Bounds on the spin states of a ligand-bridged pair of ions of spin 1 and 3/2

The cluster has six orbitals and seven electrons, with model parameters in eV:
- ion A: orbitals d₁ and d₂ at ε = −3.4; U = 5, J = 0.8
- ligand L: orbital p at ε = 0; no interaction
- ion B: orbitals d₁, d₂ and d₃ at ε = −6.8; U = 5, J = 0.8
Each atom has Σ εᵢnᵢ + U Σ nᵢ↑nᵢ↓, plus Kanamori's (U − 5J/2)nᵢnⱼ − 2J Sᵢ·Sⱼ + J(c†ᵢ↑c†ᵢ↓cⱼ↓cⱼ↑ + h.c.) for each pair of its orbitals. The hopping −t Σσ (c†ᵢσ cⱼσ + h.c.) has t = 1.5 for A(d₁)–L(p) and B(d₁)–L(p).

E(S) is this finite model's lowest energy with total spin S, measured from −16.8 eV, the rounded minimum without hopping. Which spin is lowest, and how much of the Hilbert space does a proof need?

Bounds are rounded outwards (lower ones down, upper ones up, after a tiny safety margin that can shift even round values). Differences and percentages come from the printed numbers.

Write n(s) for an atom with n electrons and spin s. The atomic multiplets used below are
- A: 1(1/2) at −3.4; 2(1) at −4.2; 2(0) at −2.6; 3(1/2) at 0.8
- L: 0 for any filling
- B: 2(1) at −11; 2(0) at −9.4; 3(3/2) at −12.6; 3(1/2) at −10.2; 4(1) at −7.6; 4(0) at −6

Sort the states of spin S into classes by the multiplet on each atom. If a state's parts have lengths xₖ, then ⟨H⟩ ≥ Σ fₖxₖ² − 2Σ τₖₗxₖxₗ, where fₖ is class k's atomic energy and τₖₗ, for l < k, is the norm of the hopping between two classes. So this comparison matrix's lowest eigenvalue bounds E(S) from below. H also conserves the parity of the electron count in each of {A(d₁), L(p), B(d₁)}, A(d₂), B(d₂) and B(d₃), so each parity sector can have its own matrix, and E(S) is at least the least of their bounds. Numerically a lowest state lies in (even, odd, odd, odd) for S = 1/2, 3/2 and 5/2. There the matrix has 15 classes for S = 1/2, 11 classes for S = 3/2 and three classes for S = 5/2.

class | A L B | f | τ to earlier rows, S = 1/2 | τ to earlier rows, S = 3/2 | τ to earlier rows, S = 5/2 | x² at the bound, S = 1/2 | true weight
1 | 2(1) 2(0) 3(3/2) | 0 | – | – | – | 0.747 | 0.822
2 | 2(0) 2(0) 3(3/2) | 1.6 | no such state | – | no such state | – | –
3 | 2(1) 2(0) 3(1/2) | 2.4 | – | – | no such state | 0.039 | 0.0003
4 | 2(0) 2(0) 3(1/2) | 4 | – | no such state | no such state | 0.001 | 0.0002
5 | 2(1) 1(1/2) 4(1) | 5 | 1.50 to 1, 1.50 to 3 | 1.50 to 1, 1.50 to 3 | 1.50 to 1 | 0.106 | 0.079
6 | 3(1/2) 1(1/2) 3(3/2) | 5 | 1.50 to 1 | 1.50 to 1, 1.50 to 2 | 1.50 to 1 | 0.071 | 0.077
7 | 1(1/2) 2(0) 4(1) | 5.8 | 1.84 to 5 | 1.84 to 5 | no such state | 0.009 | 0.006
8 | 2(0) 1(1/2) 4(1) | 6.6 | 1.50 to 4, 1.06 to 7 | 1.50 to 2, 1.06 to 7 | no such state | 0.001 | 0.0008
9 | 2(1) 1(1/2) 4(0) | 6.6 | 1.50 to 3 | 1.50 to 3 | no such state | 0.002 | <10⁻⁵
10 | 3(1/2) 2(0) 2(1) | 6.6 | 1.73 to 6 | 1.73 to 6 | no such state | 0.005 | 0.005
11 | 1(1/2) 2(0) 4(0) | 7.4 | 1.84 to 9 | no such state | no such state | 0.0001 | <10⁻⁵
12 | 3(1/2) 1(1/2) 3(1/2) | 7.4 | 1.50 to 3, 1.50 to 4, 1.22 to 10 | 1.50 to 3, 1.22 to 10 | no such state | 0.006 | 0.0008
13 | 2(0) 1(1/2) 4(0) | 8.2 | 1.50 to 4, 1.06 to 11 | no such state | no such state | 0.00009 | <10⁻⁵
14 | 3(1/2) 2(0) 2(0) | 8.2 | 2.12 to 12 | no such state | no such state | 0.0003 | <10⁻⁵
15 | 3(1/2) 0(0) 4(1) | 10 | 1.84 to 5, 1.73 to 6, 1.06 to 8, 1.22 to 12 | 1.84 to 5, 1.73 to 6, 1.06 to 8, 1.22 to 12 | no such state | 0.012 | 0.009
16 | 3(1/2) 0(0) 4(0) | 11.6 | 1.84 to 9, 2.12 to 12, 1.06 to 13 | no such state | no such state | 0.0004 | <10⁻⁵

With their entries unrounded, the matrices' lowest eigenvalues are at least −1.029, −1.112 and −0.779. Next, keep all states below a cut in f. Alone they give an upper bound. Keeping their coupling to the rest, whose own block is replaced by floors from its comparison matrix, gives a lower bound. For S = 1/2 the cuts keep 1, 6, 44, 137 and 197 of 210 states. The last row is a verified diagonalization, and the others took 0.5 s in all.

method | E(1/2) | E(3/2) | E(5/2)
classes by charge alone | ≥ −1.766 | ≥ −1.767 | ≥ −0.779
classes by multiplet | ≥ −1.170 | ≥ −1.312 | ≥ −0.779
classes by multiplet and parity | ≥ −1.029 | ≥ −1.112 | ≥ −0.779
cut at 1 eV | [−1.029, 0.001] | [−1.112, 0.001] | [−0.779, 0.001]
cut at 3 eV | [−1.029, 0.001] | [−1.112, 0.001] | [−0.779, 0.001]
cut at 6 eV | [−1.029, −0.808] | [−0.879, −0.797] | [−0.779, −0.778]
cut at 10 eV | [−0.924, −0.834] | [−0.876, −0.814] | [−0.779, −0.778]
cut at 16 eV | [−0.924, −0.923] | [−0.876, −0.875] | [−0.779, −0.778]
all states | [−0.9234, −0.9233] | [−0.8751, −0.8750] | [−0.7788, −0.7787]

For S = 1/2 the multiplet bound in the sector shown misses the last row's upper end by 0.1057 eV, or 11% of |E(1/2)|, which measures the gain from hopping. Making the true state's couplings between classes all negative changes nothing, so the slack comes from its parts not attaining the norms and floors. The ground state is a doublet, and the quartet is 48.2 to 48.4 meV higher. Given its upper bound, the rows down to the cut at 6 eV already exclude the other spins shown. Comparing the bounds by multiplet and parity with each other would wrongly favour S = 3/2. Successive intervals from S = 1/2 are in the ratio 1 : 1.99, where a Heisenberg coupling gives 1 : 5/3 and pure double exchange gives equal ones.

With every hopping scaled, the bound by multiplet and parity and a numerical eigenvector give these brackets.

factor | E(1/2) | E(3/2) | E(5/2) | width/|E(1/2)|
0.25 | [−0.05677, −0.05637] | [−0.0573, −0.0560] | [−0.05564, −0.05563] | 0.71%
0.5 | [−0.2332, −0.2269] | [−0.241, −0.222] | [−0.21570, −0.21569] | 2.8%
1.5 | [−2.543, −2.090] | [−2.659, −1.964] | [−1.54661, −1.54660] | 22%
2 | [−4.602, −3.637] | [−4.577, −3.488] | [−2.42443, −2.42442] | 27%